Two qubits with XX coupling, and two modes with transverse and anisotropic coupling

With Pauli matrices X, Y, Z and untruncated oscillators a and b, in units of a's quantum,
H = 0.25(Z₁ + Z₂) + 0.25X₁X₂ + a†a + 0.5b†b + 0.6(X₁ − X₂)(a + a†) + [(0.3(X₁ + X₂) − 0.15i(Y₁ + Y₂))b† + h.c.].
Bound the ground energy E from below, by sums of squares and by constraints on the ground state's moments.

Bounds are rounded outwards (lower ones down, upper ones up). Gaps and percentages come from the printed numbers, unless stated otherwise.

H is real and commutes with Z₁Z₂(−1)^(a†a + b†b) and the relabelling (2 → 1, 1 → 2, a → −a). A Ritz state with up to 16 quanta gives E ≤ −1.7446280, which is S ≈ 1.19 below the uncoupled level at −0.559. Dropping the squares A†A with A = 0.6(X₁ − X₂) + a and 0.5A†A with A = 0.6(X₁ + X₂) − 0.3i(Y₁ + Y₂) + b leaves −1.17 + 0.07(Z₁ + Z₂) + 0.61X₁X₂ − 0.09Y₁Y₂, so E ≥ −1.8839, a gap of 0.12 S.

Any other squares A†A may be dropped too, if what remains acts on the qubits alone. Letting A combine a, a†, b, b† and qubit operators of the same symmetry gives −1.7771, closing 77% of that gap. Further terms in A, the best pair first, with the runners-up in brackets:
Z₁Z₂a and Z₁Z₂a†: −1.7690, 83% closed (in their place, the pair with Y₁Y₂a would reach about −1.7694 and that with Y₁Y₂b −1.7723).
(Z₁a − Z₂a) and (Z₁a† − Z₂a†): −1.7596, 89% closed (in their place, the pair with (i(X₁Y₂a − Y₁X₂a)) would reach about −1.7596 and that with Y₁Y₂b −1.7635).
(i(X₁Y₂a − Y₁X₂a)) and (i(X₁Y₂a† − Y₁X₂a†)): −1.7561, 92% closed (in their place, the pair with Y₁Y₂b would reach about −1.7568 and that with X₁X₂b −1.7577).
X₁X₂a and X₁X₂a†: −1.7529, 94% closed (in their place, the pair with Y₁Y₂a would reach about −1.7529 and that with (Z₁a + Z₂a) −1.7545).
Y₁Y₂a and Y₁Y₂a†: −1.7499, 96% closed (in their place, the pair with (Z₁a + Z₂a) would reach about −1.7516 and that with (i(X₁Y₂a + Y₁X₂a)) −1.7517).

Pruned and rounded, such a certificate is H = R + Σ Qᵢⱼvᵢ†vⱼ, with Q positive semidefinite and given by its lower triangle:
v = (X₁ − X₂, i(Y₁Z₂ − Z₁Y₂), a, a†, Z₁Z₂a, Z₁Z₂a†),
Q = [0.181; 0.01, 0.181; 0.296, 0.004, 0.495; 0.004, 0.004, 0, 0.005; 0.004, 0.296, −0.004, 0, 0.495; 0.004, 0.004, 0, 0.004, 0, 0.005].
v = (X₁ + X₂, i(Y₁ + Y₂), X₁Z₂ + Z₁X₂, b, b†),
Q = [0.193; −0.091, 0.102; −0.028, 0.073, 0.066; 0.305, −0.125, −0.024, 0.49; −0.005, 0.025, 0.024, 0, 0.01].
Expanding reproduces H's terms with oscillators, here up to adjoints and relabelling:
X₁a: 0.296 + 0.004 + 0.296 + 0.004 = 0.6
X₁b: 0.305 − 0.005 = 0.3
iY₁b: 0.125 + 0.025 = 0.15
a†a: 0.495 + 0.005 + 0.495 + 0.005 = 1
b†b: 0.49 + 0.01 = 0.5
iY₁Z₂a: −0.004 + 0.004 − 0.004 + 0.004 = 0
X₁Z₂b: −0.024 + 0.024 = 0
Z₁Z₂a†a: −2·0.004 + 2·0.004 = 0
What remains is R = −1.466 + 0.124(Z₁ + Z₂) + 0.296(X₁X₂ − Y₁Y₂) + 0.324Z₁Z₂, whose lowest eigenvalue gives E ≥ −1.79. This short version closes 67% of the first gap.

Allowing every A that is linear in the oscillators is the same as minimizing ⟨H⟩ over moments of degree 2 with all ⟨A†A⟩ ≥ 0, and gives −1.7483. An eigenstate also has ⟨[H, O]⟩ = 0, which that optimum violates. Of the most violated cases, these four gain most, with shares from unrounded bounds:
[H, X₁Z₂a] = −0.6Z₂ + 0.6iX₁Y₂ − 0.5iY₂a − X₁Z₂a + 0.5iY₁Z₂a + 1.2i(X₁Y₂a² + X₁Y₂a†a) − 0.3(X₁X₂ab − X₁X₂b†a − Z₁Z₂ab + Z₁Z₂b†a) − 0.6i(X₁Y₂ab + X₁Y₂b†a) has the mean −0.092. Imposed alone, it closes 22% of what is left.
[H, iY₁a] = −0.6Z₁ + 0.6iY₁X₂ + 0.5X₁a − iY₁a − 0.5Z₁X₂a − 1.2(Z₁a² + Z₁a†a) − 0.6(Z₁ab + Z₁b†a) has the mean 0.091. Imposed alone, it closes 8.7% of what is left.
[H, X₁b] = −0.3 − 0.15Z₁ − 0.3X₁X₂ + 0.15iX₁Y₂ − 0.5X₁b + 0.5iY₁b + 0.3(Z₁b² − Z₁b†b) has the mean 0.0055. Imposed alone, it closes 5.9% of what is left.
[H, iY₁Z₂b] = −0.15Z₂ + 0.15iY₁X₂ + 0.3(Y₁Y₂ − Z₁Z₂) + 0.5X₁Z₂b − 0.5iY₁Z₂b − 1.2(Y₁Y₂ab + Y₁Y₂a†b + Z₁Z₂ab + Z₁Z₂a†b) − 0.3i(Y₁X₂b² − Y₁X₂b†b) + 0.6(Y₁Y₂b² + Y₁Y₂b†b − Z₁Z₂b² − Z₁Z₂b†b) has the mean −0.0052. Imposed alone, it closes 5.3% of what is left.
A ground state has ⟨O†[H, O]⟩ ≥ 0 as well, since O cannot lower its energy. The cases that limit the fourth moments are
O = a²: ⟨1.2(X₁a†²a − X₂a†²a) + 2a†²a²⟩ ≤ 0.
O = ab: ⟨0.3(X₁a†b†a + X₂a†b†a) − 0.15i(Y₁a†b†a + Y₂a†b†a) + 0.6(X₁a†b†b − X₂a†b†b) + 1.5a†b†ab⟩ ≤ 0.
O = b²: ⟨0.6(X₁b†²b + X₂b†²b) − 0.3i(Y₁b†²b + Y₂b†²b) + b†²b²⟩ ≤ 0.

In the table O runs over the products whose commutator fits the degree, and ⟨Oᵢ†[H, Oⱼ]⟩ is a positive matrix.
constraints | moments | lower bound | gap/S | time
degree 2: squares | 38 | −1.7483 | 0.0031 | 20 ms
and [H, O] | 38 | −1.7467 | 0.0017 | 20 ms
and O†[H, O] | 38 | −1.7467 | 0.0017 | 40 ms
degree 4: squares alone | 157 | −1.7483 | 0.0031 | 0.1 s
and O†[H, O] for O = a², ab, b² | 157 | −1.7457 | 9.0e-4 | 0.1 s
and [H, O] | 157 | −1.74495 | 2.7e-4 | 0.1 s
and O†[H, O] | 157 | −1.7446318 | 3.2e-6 | 0.4 s
Squares of degree 4 alone gain nothing, as their quartic terms cannot cancel. The solver's residuals are bounded with the ground state's ‖aᵏψ‖ ≤ 1.2ᵏ and ‖bᵏψ‖ ≤ 1.8ᵏ, which follow from taking those powers for O. Maximizing ⟨H⟩ under the last row's constraints gives E ≤ −1.7386 with no trial state.

With ⟨H⟩ held below the Ritz bound, the sixth row encloses these moments of the equal mixture of ground states:
moment | first row's optimum (uncertified) | proved
⟨Z₁⟩ | −0.181 | [−0.183, −0.177]
⟨X₁X₂⟩ | −0.961 | [−0.962, −0.959]
⟨X₁a⟩ | −1.151 | [−1.151, −1.147]
⟨X₁b⟩ | 0.002 | [0.0047, 0.0054]
⟨iY₁b⟩ | −0.045 | [−0.038, −0.035]
⟨a²⟩ | 1.381 | [1.376, 1.381]
⟨a†a⟩ | 1.365 | [1.353, 1.360]
⟨b†b⟩ | 0.008 | [0.003, 0.005]